Three different atoms in a one-dimensional trap

Atoms A, B and C of masses 1, 1 and 1 move on a continuous line, each in a harmonic trap with ħ = ω = 1. Pairs repel by gδ(x − x′), with g(AB) = 10, g(AC) = 1 and g(BC) = 2. E is the lowest level of even parity of the internal motion, without the centre of mass's ½.

Bounds are rounded outwards (lower ones down, upper ones up). Gaps come from the printed numbers.

In mass-scaled coordinates this is a plane oscillator, where a pair of reduced mass μ makes a δ line of strength γ = g√μ: 10√(1/2) = 7.0711 for AB, 1√(1/2) = 0.70711 for AC and 2√(1/2) = 1.4142 for BC. Each ordering fills a wedge of angle φ, with cos²φ = (1/2) × (1/2)/1² = 1/4 (60.00°) for BAC, cos²φ = (1/2) × (1/2)/1² = 1/4 (60.00°) for ABC and cos²φ = (1/2) × (1/2)/1² = 1/4 (60.00°) for ACB. Free levels are 1, 3, 3, 3, 5, 5, 5, 5, …, and hard cores on all three pairs give 1 + 180°/60.00° in BAC, so 1 ≤ E ≤ 4.

In the free state with (0, 0) quanta along and across AB, √π V = 7.0711 + 0.70711 + 1.4142 ≈ 9.192, so first order estimates 1 + 9.192/√π = 6.186, beyond even the hard-core value.

Weinstein weakens each line by letting it act on only n Hermite modes. With G their free resolvent, each negative eigenvalue of 1/γ + G(ε) is a level lifted above ε. Take ε = 2.22 and the mode exp(−x²/2), which leaves 1.72 for the motion across. On one line G = Γ(−0.61)/2Γ(−0.11) = 0.190617. Between lines √π G = Σⱼ C(2j, j) 4⁻ʲ cos²ʲφ/(2j + 1 − ε):
AB and AC: −1/1.22 + (1/8)/0.78 + (3/128)/2.78 + (5/1024)/4.78 + 0.00107/6.78 + …, so the whole series gives G = −0.366595
AB and BC: −1/1.22 + (1/8)/0.78 + (3/128)/2.78 + (5/1024)/4.78 + 0.00107/6.78 + …, so G = −0.366595
AC and BC: −1/1.22 + (1/8)/0.78 + (3/128)/2.78 + (5/1024)/4.78 + 0.00107/6.78 + …, so G = −0.366595.
On AB, AC and BC, 1/γ + G = [[0.141421 + 0.190617, −0.366595, −0.366595], [−0.366595, 1.414214 + 0.190617, −0.366595], [−0.366595, −0.366595, 0.707107 + 0.190617]], with eigenvalues −0.00060, 1.04 and 1.79. Of one free level under 2.22, none can stay, so E ≥ 2.22. At 2.27, [[0.377, −0.342, −0.342], [−0.342, 1.650, −0.342], [−0.342, −0.342, 0.943]] lifts zero of one, too few.

Rayleigh–Ritz with polynomials in each wedge's polar coordinates gives upper bounds. Gaps are relative to the shift from 1, about 1.53.
n | trial functions | lower | upper | gap | time
1 | 7 | 2.22 | 2.59 | 24% | 0.11 s
2 | 19 | 2.499 | 2.529 | 2.0% | 0.12 s
4 | 61 | 2.5228 | 2.5279 | 0.33% | 0.14 s
8 | 127 | 2.5265 | 2.5279 | 0.092% | 0.19 s
16 | 271 | 2.52744 | 2.52782 | 0.025% | 0.42 s
32 | 433 | 2.52769 | 2.52782 | 0.0085% | 1.2 s
So 2.52769 ≤ E ≤ 2.52782. Eight modes give 1.757 without AB (whose trial ⟨V⟩ is 0.105), 2.188 without AC (whose trial ⟨V⟩ is 0.250) and 2.075 without BC (whose trial ⟨V⟩ is 0.225).

The same methods enclose the other low levels of this symmetry.
level | free | bounds (lower at n = 8) | all cores hard
second | 3 | [3.450726, 3.450741] | 1 + 180°/60.00° ≈ 4.000 in ABC
third | 3 | [3.835959, 3.835971] | 1 + 180°/60.00° ≈ 4.000 in ACB
fourth | 3 | [4.4115, 4.4152] | 3 + 180°/60.00° ≈ 6.000 in BAC
fifth | 5 | [5.354848, 5.354871] | 3 + 180°/60.00° ≈ 6.000 in ABC
sixth | 5 | [5.507365, 5.507378] | 3 + 180°/60.00° ≈ 6.000 in ACB

Scaling all couplings:
g(AB), g(AC), g(BC) | lower at n = 16 | upper
1, 0.1, 0.2 | 1.415160 | 1.415179
5, 0.5, 1 | 2.14170 | 2.14197
20, 2, 4 | 2.93948 | 2.93981
100, 10, 20 | 3.692253 | 3.692288